A one-dimensional cluster A₃B₃ with contact forces

The real line holds three bosons A of mass 2 and three bosons B of mass 5. H = Σpᵢ²/2mᵢ + Σgᵢⱼδ(xᵢ − xⱼ) over 15 pairs (ħ = 1), where g(AA) = −2, g(AB) = −2 and g(BB) = 1. Is A₃B₃ stable, and where is the bottom E of its spectrum?

Decimal bounds, including those on the margin of stability, are rounded outwards (lower ones down, upper ones up). Percentages come from the printed bounds.

A pair of reduced mass μ has the cusp exp(−κ|x|), with κ = −μg: κ(AA) = 2 × 1 = 2, κ(AB) = 2 × 10/7 = 20/7 and κ(BB) = −1 × 5/2 = −5/2. So A₂ is bound at −½ × 2 × 2 = −2 and AB is bound at −½ × 20/7 × 2 = −20/7.

Hall–Post: the internal kinetic energy is the sum of the pairs' relative ones with weights (mᵢ + mⱼ)/21, and each weight divides that pair's energy. Dropping the BB repulsion leaves E ≥ −3 × 2/(4/21) − 9 × (20/7)/(1/3) = −1521/14 ≥ −108.6429.

Barta: E is at least the least Hψ/ψ of any positive ψ. The product ψ of the 15 cusps cancels every δ, and decays in each gap at the rate a = Σκ of the pairs spanning it. With vᵢ = −∂ᵢ ln ψ/mᵢ, the ten orderings up to reflection have
ordering | a | v | Hψ/ψ = −Σ½mv² | probability, rounded to sum to 1
AAABBB | 88/7, 148/7, 180/7, 85/7, 25/7 | −44/7, −30/7, −16/7, 19/7, 12/7, 5/7 | −631/7 | 0.0200
AABABB | 88/7, 148/7, 93/7, 85/7, 25/7 | −44/7, −30/7, 11/7, 4/7, 12/7, 5/7 | −73 | 0.0386
AABBAB | 88/7, 148/7, 93/7, 73/7, 25/7 | −44/7, −30/7, 11/7, 4/7, 24/7, 5/7 | −3817/49 | 0.0450
AABBBA | 88/7, 148/7, 93/7, 73/7, 88/7 | −44/7, −30/7, 11/7, 4/7, −3/7, 44/7 | −5137/49 | 0.0128
ABAABB | 88/7, 73/7, 93/7, 85/7, 25/7 | −44/7, 3/7, −10/7, 4/7, 12/7, 5/7 | −2497/49 | 0.0784
ABABAB | 88/7, 73/7, 93/7, 73/7, 25/7 | −44/7, 3/7, −10/7, 4/7, 24/7, 5/7 | −391/7 | 0.0912
ABABBA | 88/7, 73/7, 93/7, 73/7, 88/7 | −44/7, 3/7, −10/7, 4/7, −3/7, 44/7 | −4057/49 | 0.0259
ABBAAB | 88/7, 73/7, 93/7, 73/7, 25/7 | −44/7, 3/7, −4/7, 10/7, 24/7, 5/7 | −391/7 | 0.0912
BAAABB | 25/7, 73/7, 93/7, 85/7, 25/7 | −5/7, −24/7, −10/7, 4/7, 12/7, 5/7 | −1177/49 | 0.2758
BAABAB | 25/7, 73/7, 93/7, 73/7, 25/7 | −5/7, −24/7, −10/7, 4/7, 24/7, 5/7 | −1417/49 | 0.3211
The least value, in AABBBA, proves E ≥ −5137/49 ≥ −104.8368. The probabilities go as 1/Πa, and averaging with their unrounded values gives E ≤ −41.7060.

The v need not be a gradient. Squaring ∂ᵢ + mᵢvᵢ proves E ≥ −max Σ½mv² whenever the separation speeds of two neighbours, before and after their exchange, add up to at least −2g: 4 for AA, 4 for AB and −2 for BB. The optimum rounds to this, with v reversed and negated in mirror images.
ordering | v | Σ½mv²
AAABBB | −5.19, −3.19, −1.19, 2.28, 1.28, 0.28 | 55.8163
AABABB | −5.5, −3.5, 0.28, 0.81, 2, 1 | 55.8521
AABBAB | −5.31, −3.31, 0.81, −0.19, 2.62, 1.78 | 55.6681
AABBBA | −4.81, −2.81, 1.44, 0.44, −0.56, 4.28 | 55.8026
ABAABB | −5.58, −1.34, −1.12, 0.88, 2.34, 1.34 | 55.8322
ABABAB | −5.54, −1.08, −1.2, 0.43, 2.97, 2.16 | 55.99475
ABABBA | −5.2, −0.67, −0.92, 1.08, 0.08, 4.89 | 55.85275
ABBAAB | −5.13, −0.44, −1.44, 0.93, 2.93, 2.4 | 55.8347
BAAABB | −2.87, −3.11, −1.11, 0.89, 2.61, 1.61 | 55.79905
BAABAB | −2.72, −3.18, −1.18, 0.82, 3.1, 2.41 | 55.81205
In ABABBA, for instance, AB has 4.53 − 0.53 = 4 with BAABBA, BA has −0.25 + 4.25 = 4 with AABBBA, AB has 2 + 2 = 4 with ABBABA, BB has 2 × (−1) = −2 and BA has 4.81 − 0.81 = 4 with ABABAB. Hence E ≥ −55.99475.

For an upper bound, let the rate in a gap depend freely on the two groups that it separates: a = 11 for A–A₂B₃, 8.7 for B–A₃B₂, 18.9 for A₂–AB₃, 14.6 for AB–A₂B₂, 16.7 for B₂–A₃B, 23.5 for A₃–B₃ and 17.2 for A₂B–AB₂.
ordering | probability, rounded to sum to 1 | v | Σ½mv² | contacts Σga
AAABBB | 0.0576 | −5.5, −3.95, −2.3, 1.36, 1.6, 1.74 | 69.74 | −22 − 37.8 − 47 + 16.7 + 8.7 = −81.4
AABABB | 0.0786 | −5.5, −3.95, 0.34, 0.25, 1.6, 1.74 | 60.17 | −22 − 37.8 − 34.4 − 33.4 + 8.7 = −118.9
AABBAB | 0.0900 | −5.5, −3.95, 0.34, 0.52, 2.95, 1.74 | 63.09 | −22 − 37.8 + 17.2 − 29.2 − 17.4 = −89.2
AABBBA | 0.0712 | −5.5, −3.95, 0.34, 0.52, 0.72, 5.5 | 78.36 | −22 − 37.8 + 17.2 + 14.6 − 22 = −50
ABAABB | 0.1018 | −5.5, −0.72, −1.3, 0.25, 1.6, 1.74 | 47.27 | −22 − 29.2 − 34.4 − 33.4 + 8.7 = −110.3
ABABAB | 0.1164 | −5.5, −0.72, −1.3, 0.52, 2.95, 1.74 | 50.18 | −22 − 29.2 − 34.4 − 29.2 − 17.4 = −132.2
ABABBA | 0.0921 | −5.5, −0.72, −1.3, 0.52, 0.72, 5.5 | 65.46 | −22 − 29.2 − 34.4 + 14.6 − 22 = −93
ABBAAB | 0.1164 | −5.5, −0.72, −0.52, 1.3, 2.95, 1.74 | 50.18 | −22 + 14.6 − 34.4 − 29.2 − 17.4 = −88.4
BAAABB | 0.1287 | −1.74, −2.95, −1.3, 0.25, 1.6, 1.74 | 31.99 | −17.4 − 29.2 − 34.4 − 33.4 + 8.7 = −105.7
BAABAB | 0.1472 | −1.74, −2.95, −1.3, 0.52, 2.95, 1.74 | 34.91 | −17.4 − 29.2 − 34.4 − 29.2 − 17.4 = −127.6
The unrounded entries give E ≤ −51.7070, and sums of 3, 8 and 24 such functions, which lack in–out correlation between identical particles, give −52.1554, −52.3672 and −52.4901 (1.3 s).

Against E ≤ −52.4901, relative gaps are 107% for Hall–Post, 100% for Barta and 6.4% for the unrounded v, whose bound is −55.8286 (40 ms). Dropping the BB repulsion lowers that to −66.680. Uncertified, the optimum's multipliers (and the trial state) give probability 0.089 (0.133) to BAABAB, 0.105 (0.118) to ABBAAB and 0.110 (0.118) to ABABAB, the trial state's three likeliest orderings, while ⟨δ⟩ is 4.87 (4.70) for AA, 5.03 (4.83) for AB and 2.66 (3.50) for BB.

The same bound on the fragments gives thresholds of at least −40.6716 for B + A₃B₂, at least −26.1319 for A + A₂B₃, at least −24.2951 for B₂ + A₃B, at least −21.4577 for AB + A₂B₂, at least −16.3099 for A₂B + AB₂, at least −10.6518 for A₂ + AB₃ and −8 for A₃ + B₃. So A₃B₃ is stable, by at least 11.8185, or about 23% of |E|.